The best shape of cluster for the extended Hubbard model on the decorated honeycomb lattice at n = 1

Spin-½ electrons move on an infinite two-dimensional lattice with sites A, B, C, D and E in each cell. Each cell's bonds, with the far end's cell offset in brackets, are A–C, B–C, B–D, B–E, D–A(1,0), E–A(0,1). Coordination numbers are 3 for A and B, and 2 for C, D and E.

  H = Σ_bonds [−t T_ij + V q_i q_j] + Σ_sites (U/2) q_i²,

with T_ij = Σ_σ (c†_iσ c_jσ + h.c.) and q_i = n_i − 1. Here t = 1, V = 3 and U = 6. There is n = 1 electron per site, and e is the ground-state energy per site.

Which of these clusters of five sites gives the highest lower bound on e? Sites are named by position, so B10 is site B of cell (1,0).
  (a) A00 B00 C00 D00 A10
  (b) B01 C01 D01 E10 A11
  (c) A00 B00 C00 D00 E00

Bounds are rounded outwards (lower ones down, upper ones up), and a tiny safety margin can shift even round values. Gaps come from the printed numbers.

Averaging a ground state over the lattice's symmetries keeps its energy and gives equivalent terms equal means. The equivalent sites are A ~ B and C ~ D ~ E. So if a cluster operator h has the same total coefficient, for each type of term, as one cell of H, then 5e = ⟨h⟩, which is at least the lowest level λ of h over all sectors of particle number and Sᶻ. Particle–hole symmetry makes a chemical potential unnecessary. A cluster's means refer to the lowest state of h, or to a mixture if there are several. A cell has six bonds, so with the sites numbered as listed, equal weights are:
cluster | bonds | shape | weight of a bond | of a site (A, C)
(a) | 13 23 24 45 | path | 3/2 | 2/3, 3/2
(b) | 12 13 35 45 | path | 3/2 | 1, 1
(c) | 13 23 24 25 | tree | 3/2 | 1, 1

Upper bounds come from trial states. Uncorrelated sites, filled at random so as to minimize just the on-site terms, have energy 0. A Hartree–Fock state (local spins up to 0.37, a net spin of 0.10 per site) gives e ≤ −0.6355. Separate strips holding 17/18 of the bonds, in matrix-product states of bond dimension 120, give e ≤ −0.6913. Large domains of trial states with densities 4/5 and 6/5 give e ≤ −0.9751. A gap is the distance from a lower bound to −0.9751, relative to the energy 0.9751 gained over the uncorrelated sites.

N lists the particle numbers in one optimal mixture, with uncertified probabilities.
cluster | equal weights | optimized weights | gap | N | seconds
(a) | −1.3762 | −1.2525 | 28% | 4 (0.41), 5 (0.18), 6 (0.41) | <0.1
(b) | −1.3250 | −1.2411 | 27% | 4 (0.32), 5 (0.36), 6 (0.32) | <0.1
(c) | −1.2773 | −1.0271 | 5.3% | 3 (0.044), 4 (0.402), 5 (0.109), 6 (0.402), 7 (0.043) | 0.1

Cluster (c) is best either way. Reweighting helps (c) most, by 0.2502.

The weights of (a) round to
  h = −1.72(T_13 + T_45)/2 − 4.28(T_23 + T_24)/2 + 2.79(q_1² + q_5²)/2 + 3.21 q_2² + 9(q_3² + q_4²)/2 + 5.21(q_1 q_3 + q_4 q_5)/2 + 12.79(q_2 q_3 + q_2 q_4)/2.
With 0, 1, 2, … electrons the lowest levels are about 33.00, 14.96, 2.54, −3.04, −6.262, −6.264, −6.262, −3.04, 2.54, 14.96, 33.00. The proved minimum gives e ≥ −6.2641/5 ≥ −1.2529. A separate certificate, not shown, has less rounded coefficients, and its own minimum over all particle numbers gives −1.2525.

The weights of (b) round to
  h = −2.14(T_12 + T_45)/2 − 3.86(T_13 + T_35)/2 + 6(q_1² + q_5²)/2 + 3.2(q_2² + q_4²)/2 + 5.8 q_3² + 5.52(q_1 q_2 + q_4 q_5)/2 + 12.48(q_1 q_3 + q_3 q_5)/2.
The levels are about 33.00, 13.69, 3.44, −2.01, −6.206, −6.205, −6.206, −2.01, 3.44, 13.69, 33.00. The proved minimum gives e ≥ −6.2059/5 ≥ −1.2412. A separate certificate with less rounded coefficients gives −1.2411.

For (c), h is the sum over rows of the coefficient times the average of the operators.
operators | equal share | mean at equal shares (uncertified) | optimized coefficient, rounded
T_ij, total −6:
  T_13 | 1/4 | 1.80 | −0.6
  T_23 | 1/4 | 0.53 | −1.79
  T_24, T_25 | 1/2 | 1.22 | −3.61
q_i² on A and B, total 6:
  q_1² | 1/2 | 0.49 | 0.01
  q_2² | 1/2 | 0.52 | 5.99
q_i² on C, D and E, total 9:
  q_3² | 1/3 | 0.50 | 2.88
  q_4², q_5² | 2/3 | 0.28 | 6.12
q_i q_j, total 18:
  q_1 q_3 | 1/4 | −0.47 | −0.11
  q_2 q_3 | 1/4 | −0.25 | 8.37
  q_2 q_4, q_2 q_5 | 1/2 | −0.24 | 9.74
The levels are about 33.00, 8.28, −5.133, −5.138, −5.135, −5.135, −5.135, −5.138, −5.133, 8.28, 33.00. The proved minimum gives e ≥ −5.1381/5 ≥ −1.0277. A separate certificate with less rounded coefficients gives −1.0271. Equal weights let ⟨T_13⟩ exceed ⟨T_23⟩ by 1.27, and the optimum brings both to about 0.72.

The gap 0.0520 of (c) splits among the terms of H by the difference of their uncertified means:
term | coefficient per site | mean in the bound | in the best trial state | part of the gap
T_ij | −1.2 | 0.7184 | 0.5888 | 0.156
q_i² on A and B | 1.2 | 0.7844 | 0.8669 | 0.099
q_i² on C, D and E | 1.8 | 0.8412 | 0.9090 | 0.122
q_i q_j | 3.6 | −0.7279 | −0.8181 | −0.325

Two shapes can share H, each adding its own λ. Pairing (c) with (a) or (b) gains nothing at this precision.

Result: −1.0271 ≤ e ≤ −0.9751, a gap of 5.3%. The lower bound comes from the separate certificate for cluster (c). The best single-domain mean-field energy found, −0.6355, is too high by 0.3396 to 0.3916.

With U and V set to zero, the optimized bounds become (a) −1.6001, (b) −1.6001 and (c) −1.3857, so the lead is unchanged.